The hyperfine ground state of a vacancy with 36 nuclei

A spin 1/2, S₁, has H = Σ A S₁·I (model values, MHz) with 3 × ¹¹B (I = 3/2, A = 30), 6 × ¹⁴N (I = 1, A = 24), 3 × ¹⁴N (I = 1, A = 20), 6 × ¹¹B (I = 3/2, A = 15), 3 × ¹⁴N (I = 1, A = 10), 6 × ¹⁴N (I = 1, A = 6), 3 × ¹¹B (I = 3/2, A = 4) and 6 × ¹¹B (I = 3/2, A = 3). Bound the lowest energy E₀.

Bounds are rounded outwards (lower ones down, upper ones up), term by term in the sums for δ. Errors come from the printed bounds.

E₀ is at least the sum of the minima of H's parts, and for spins a ≤ b a dot product lies between −a(b+1) and ab. Nucleus by nucleus, E₀ ≥ −3×30×(1/2)×(3/2 + 1) − 6×24×(1/2)×(1 + 1) − 3×20×(1/2)×(1 + 1) − 6×15×(1/2)×(3/2 + 1) − 3×10×(1/2)×(1 + 1) − 6×6×(1/2)×(1 + 1) − 3×4×(1/2)×(3/2 + 1) − 6×3×(1/2)×(3/2 + 1) = −532.5.

Call the groups' total spins S₂ to S₉. A star of bonds has no sign problem, so by Perron–Frobenius the ground state has each at its largest size, K = 3×3/2 = 9/2 for S₂, 6×1 = 6 for S₃, 3×1 = 3 for S₄, 6×3/2 = 9 for S₅, 3×1 = 3 for S₆, 6×1 = 6 for S₇, 3×3/2 = 9/2 for S₈ and 6×3/2 = 9 for S₉. Lieb–Mattis gives its total spin, S = |9/2 + 6 + 3 + 9 + 3 + 6 + 9/2 + 9 − 1/2| = 89/2. The collinear state gives E₀ ≤ −(1/2)×(30×9/2 + 24×6 + 20×3 + 15×9 + 10×3 + 6×6 + 4×9/2 + 3×9) = −292.5, and group by group E₀ ≥ −30×(1/2)×(9/2 + 1) − 24×(1/2)×(6 + 1) − 20×(1/2)×(3 + 1) − 15×(1/2)×(9 + 1) − 10×(1/2)×(3 + 1) − 6×(1/2)×(6 + 1) − 4×(1/2)×(9/2 + 1) − 3×(1/2)×(9 + 1) = −348.5.

Slice the couplings into nested layers, each with one coupling to a sum of spins S(…):
  6 S₁·S₂ ≥ −6×(1/2)×(9/2 + 1) = −16.5
  4 S₁·S(2,3) ≥ −4×(1/2)×(21/2 + 1) = −23
  5 S₁·S(2,3,4) ≥ −5×(1/2)×(27/2 + 1) = −36.25
  5 S₁·S(2,3,4,5) ≥ −5×(1/2)×(45/2 + 1) = −58.75
  4 S₁·S(2…6) ≥ −4×(1/2)×(51/2 + 1) = −53
  2 S₁·S(2…7) ≥ −2×(1/2)×(63/2 + 1) = −32.5
  S₁·S(2…8) ≥ −1×(1/2)×(36 + 1) = −18.5
  3 S₁·S(2…9) ≥ −3×(1/2)×(45 + 1) = −69
So E₀ ≥ −307.5.

For spin 1/2 and A > 0 the ground state has every group up and the central spin down, mixed with single flip-flops. Its energy is −ΣAK/2 − δ, where the secular equation reads δ = Σ A²K/(2ΣAK + 2δ − A). Here 2ΣAK = 1170 and A²K = 30²×9/2 = 4050, 24²×6 = 3456, 20²×3 = 1200, 15²×9 = 2025, 10²×3 = 300, 6²×6 = 216, 4²×9/2 = 72, 3²×9 = 81. The right side falls with δ, so upper and lower bounds alternate, starting from half the largest A:
  δ ≤ 15 gives δ ≥ 4050/1170 + 3456/1176 + 1200/1180 + 2025/1185 + 300/1190 + 216/1194 + 72/1196 + 81/1197 ≥ 3.461 + 2.938 + 1.016 + 1.708 + 0.252 + 0.18 + 0.06 + 0.067 = 9.682
  δ ≥ 9.682 gives δ ≤ 4050/1159.364 + 3456/1165.364 + 1200/1169.364 + 2025/1174.364 + 300/1179.364 + 216/1183.364 + 72/1185.364 + 81/1186.364 ≤ 3.494 + 2.966 + 1.027 + 1.725 + 0.255 + 0.183 + 0.061 + 0.069 = 9.78
  δ ≤ 9.78 gives δ ≥ 4050/1159.56 + 3456/1165.56 + 1200/1169.56 + 2025/1174.56 + 300/1179.56 + 216/1183.56 + 72/1185.56 + 81/1186.56 ≥ 3.4927 + 2.965 + 1.026 + 1.724 + 0.2543 + 0.1825 + 0.0607 + 0.0682 = 9.7734
  δ ≥ 9.7734 gives δ ≤ 4050/1159.5468 + 3456/1165.5468 + 1200/1169.5468 + 2025/1174.5468 + 300/1179.5468 + 216/1183.5468 + 72/1185.5468 + 81/1186.5468 ≤ 3.4928 + 2.9652 + 1.0261 + 1.7241 + 0.2544 + 0.1826 + 0.0608 + 0.0683 = 9.7743
So E₀ ≥ −(1170/4 + 9.7743) = −302.2743, and E₀ ≤ −302.2734.

From above, couple spins of sizes a and b to c (a ⊗ b → c), step by step. In a coupled state Sᵢ acts as gᵢS(X) (projection theorem), with g = 1 at first. Joining X to Y adds the energy G times the product S(X)·S(Y), where G = Σ A gᵢgⱼ over the bonds between them:
  Align S(2…6) to 51/2: g = 2/17 for spin 3, 3/17 for spin 9/2, 4/17 for spin 6 and 6/17 for spin 9.
  Align S(7,8,9) to 39/2: g = 3/13 for spin 9/2, 4/13 for spin 6 and 6/13 for spin 9.
  S₁ with S(2…6), 1/2 ⊗ 51/2 → 25: product (650 − 0.75 − 675.75)/2 = −13.25, G = 30×(3/17) + 24×(4/17) + 20×(2/17) + 15×(6/17) + 10×(2/17) = 336/17, energy −4452/17; g scales by (0.75 − 13.25)/650 = −1/52 and 53/52.
  S(1…6) with S(7,8,9), 25 ⊗ 39/2 → 89/2: product (2024.75 − 650 − 399.75)/2 = 487.5, G = 6×(−1/52)×(4/13) + 4×(−1/52)×(3/13) + 3×(−1/52)×(6/13) = −27/338, energy −2025/52.
So E₀ ≤ −4452/17 − 2025/52 < −300.82, with S = 89/2.

Diagonalizing 9 states certifies −302.2739 ≤ E₀ ≤ −302.2738 MHz. Measured from the upper end, and relative to the 9.7738 that it gains below the collinear state, the errors are 2356% for nuclei, 473% for groups, 53% for layers, <0.01% for δ's lower bound on E₀ and 15% for the coupled state. At total Sᶻ = 89/2, ⟨Sᶻ⟩ ≈ −0.484 for S₁, 4.494 for S₂, 5.995 for S₃, 2.998 for S₄, 8.997 for S₅, 3.000 for S₆, 6.000 for S₇, 4.500 for S₈ and 9.000 for S₉.